Three lower bounds compared for a well between two plateaus

(a) A particle on the line has H = −d²/dx² + V with V = 8 tanh⁴x − 4 tanh²x − (1/4) tanh x (ħ²/2m = 1). E₀ is its lowest energy. Bound E₀ by a solvable potential, by a factorization and by Temple's inequality.
(b) As in (a), with V = 8 tanh⁴x − 4 tanh²x − tanh x.

Bounds are rounded outwards (lower ones down, upper ones up), and energy variances are rounded up. Gaps, percentages and ratios of misses come from the rounded numbers as printed.

(a) Put t = tanh x ∈ (−1, 1), so that t′ = 1 − t² and V = 8t⁴ − 4t² − t/4, which tends to 17/4 on the left and 15/4 on the right.

The Rosen–Morse potential V₀ = 36t²/25 − 8t/25 has levels eₙ = 36/25 − (4/5 − n)² − (16/625)/(4/5 − n)² while 4/5 − n > 2/5, and a continuum from 28/25. Since
  V − V₀ + 1 = 8t⁴ − 136t²/25 + 7t/100 + 1 = 8(t² − 7/20)² + (4/25)(t + 7/32)² + 79/6400 ≥ 0
min–max gives E₀ ≥ 19/25 − 1 = −6/25.

For real W(x), integrating ‖ψ′ + Wψ‖² by parts gives H = A†A + U, with A = d/dx + W and U = V + W′ − W². As A†A ≥ 0, E₀ ≥ inf U, and a number lies under U if the difference can be written with no negative term. With W = kt³ + bt + a, U = −k²t⁶ + (−2bk − 3k + 8)t⁴ − 2akt³ + (−b² − b + 3k − 4)t² − (2ab + 1/4)t + b − a², and inf U is largest near a = −0.134, b = 0.583 and k = 1.24. For W = 5t³/4 + 7t/12 − 5/48,
  W′ = −15t⁴/4 + 19t²/6 + 7/12 and W² = 25t⁶/16 + 35t⁴/24 − 25t³/96 + 49t²/144 − 35t/288 + 25/2304
  U = −25t⁶/16 + 67t⁴/24 + 25t³/96 − 169t²/144 − 37t/288 + 1319/2304
  U − 405/1024 = (t − 1/2)²[(t + 7/12)²[(t + 1)(175/96 − 25t/16) + 19/768] + (23t/864 + 781/12288)] + (1/256)(1 − t) ≥ 0
so E₀ ≥ 405/1024 > 0.395.

Let E₁ be the bottom of the rest of the spectrum. The Rosen–Morse potential V₀ = 6t² − t/5 has levels eₙ = 6 − (2 − n)² − (1/100)/(2 − n)² while 2 − n > √10/10, and a continuum from 29/5. Since
  V − V₀ + 16/5 = 8t⁴ − 10t² − t/20 + 16/5 = 8(t² − 5/8)² + (3/40 − t/20) ≥ 0
min–max gives E₁ ≥ 499/100 − 16/5 = 179/100 > 7/4. If E₁ ≥ ρ, then (H − E₀)(H − ρ) ≥ 0, so a state of mean energy η < ρ and variance σ² gives Temple's bounds η − σ²/(ρ − η) ≤ E₀ ≤ η.

For ψ = φ = (sech x)^(5/4), (H − 5/4)ψ = (8t⁴ − 109t²/16 − t/4)φ. Averaging over the normalized φ², (n + 5/2)⟨tⁿ⁺¹⟩ = n⟨tⁿ⁻¹⟩, so ⟨t⟩ = 0, ⟨t²⟩ = 2/7, ⟨t³⟩ = 0, ⟨t⁴⟩ = 12/77, ⟨t⁵⟩ = 0, ⟨t⁶⟩ = 8/77 and ⟨t⁸⟩ = 16/209. Then
  (ψ, (H − 5/4)ψ) = ⟨8t⁴ − 109t²/16 − t/4⟩ = 96/77 − 109/56 = −431/616
  ‖(H − 5/4)ψ‖² = ⟨64t⁸ − 109t⁶ − 4t⁵ + 11881t⁴/256 + 109t³/32 + t²/16⟩ = 1024/209 − 872/77 + 35643/4928 + 1/56 = 77289/93632
so η = 5/4 − 431/616 = 339/616 and σ² = 77289/93632 − (431/616)² < 0.336. Thus E₀ ≥ 339/616 − 0.336/(7/4 − 339/616) > 0.270.

So 0.395 ≤ E₀ ≤ 0.551, a gap of 14% of the zero-point energy (1.13). Numerically (uncertified) E₀ ≈ 0.5070. On the same scale the lower bounds −0.240, 0.395 and 0.270 miss it by 66%, 9.9% and 21%, and the upper by 3.9%. Here the factorization comes 0.237/0.112 ≈ 2.1 times closer than Temple's inequality.

(b) Put t = tanh x ∈ (−1, 1), so that t′ = 1 − t² and V = 8t⁴ − 4t² − t, which tends to 5 on the left and 3 on the right.

The Rosen–Morse potential V₀ = 2t² − t has levels eₙ = 2 − (1 − n)² − (1/4)/(1 − n)² while 1 − n > √2/2, and a continuum from 1. Since
  V − V₀ + 9/8 = 8t⁴ − 6t² + 9/8 = 8(t² − 3/8)² ≥ 0
min–max gives E₀ ≥ 3/4 − 9/8 = −3/8.

With W = kt³ + bt + a, U = −k²t⁶ + (−2bk − 3k + 8)t⁴ − 2akt³ + (−b² − b + 3k − 4)t² − (2ab + 1)t + b − a², and inf U is largest near a = −0.257, b = 0.544 and k = 1.40. For W = 6t³/5 + 3t/5 − 2/5,
  W′ = −18t⁴/5 + 3t² + 3/5 and W² = 36t⁶/25 + 36t⁴/25 − 24t³/25 + 9t²/25 − 12t/25 + 4/25
  U = −36t⁶/25 + 74t⁴/25 + 24t³/25 − 34t²/25 − 13t/25 + 11/25
  U − 11/100 = (t − 1/2)²(t + 1)[(36/25)(t + 1/2)²(1 − t) + (4t/5 + 24/25)] + t²/20 ≥ 0
so E₀ ≥ 11/100 = 0.11.

The Rosen–Morse potential V₀ = 6t² − t has levels eₙ = 6 − (2 − n)² − (1/4)/(2 − n)² while 2 − n > √2/2, and a continuum from 5. Since
  V − V₀ + 25/8 = 8t⁴ − 10t² + 25/8 = 8(t² − 5/8)² ≥ 0
min–max gives E₁ ≥ 19/4 − 25/8 = 13/8.

For ψ = φ = e^(x/2) (sech x)^(3/2), (H − 5/4)ψ = (8t⁴ − 31t²/4 + t/2)φ. Averaging over the normalized φ², (n + 3)⟨tⁿ⁺¹⟩ = n⟨tⁿ⁻¹⟩ + ⟨tⁿ⟩, so ⟨t⟩ = 1/3, ⟨t²⟩ = 1/3, ⟨t³⟩ = 1/5, ⟨t⁴⟩ = 1/5, ⟨t⁵⟩ = 1/7, ⟨t⁶⟩ = 1/7 and ⟨t⁸⟩ = 1/9. Then
  (ψ, (H − 5/4)ψ) = ⟨8t⁴ − 31t²/4 + t/2⟩ = 8/5 − 31/12 + 1/6 = −49/60
  ‖(H − 5/4)ψ‖² = ⟨64t⁸ − 124t⁶ + 8t⁵ + 961t⁴/16 − 31t³/4 + t²/4⟩ = 64/9 − 124/7 + 8/7 + 961/80 − 31/20 + 1/12 = 5471/5040
so η = 5/4 − 49/60 = 13/30 and σ² = 5471/5040 − (49/60)² = 293/700. Thus E₀ ≥ 13/30 − (293/700)/(13/8 − 13/30) = 493/6006 > 0.082.

So 0.110 ≤ E₀ ≤ 0.434, a gap of 23% of the zero-point energy (1.40). Numerically (uncertified) E₀ ≈ 0.3741. On the same scale the lower bounds −0.375, 0.110 and 0.082 miss it by 54%, 19% and 21%, and the upper by 4.3%. Here the factorization comes 0.2921/0.2641 ≈ 1.1 times closer than Temple's inequality.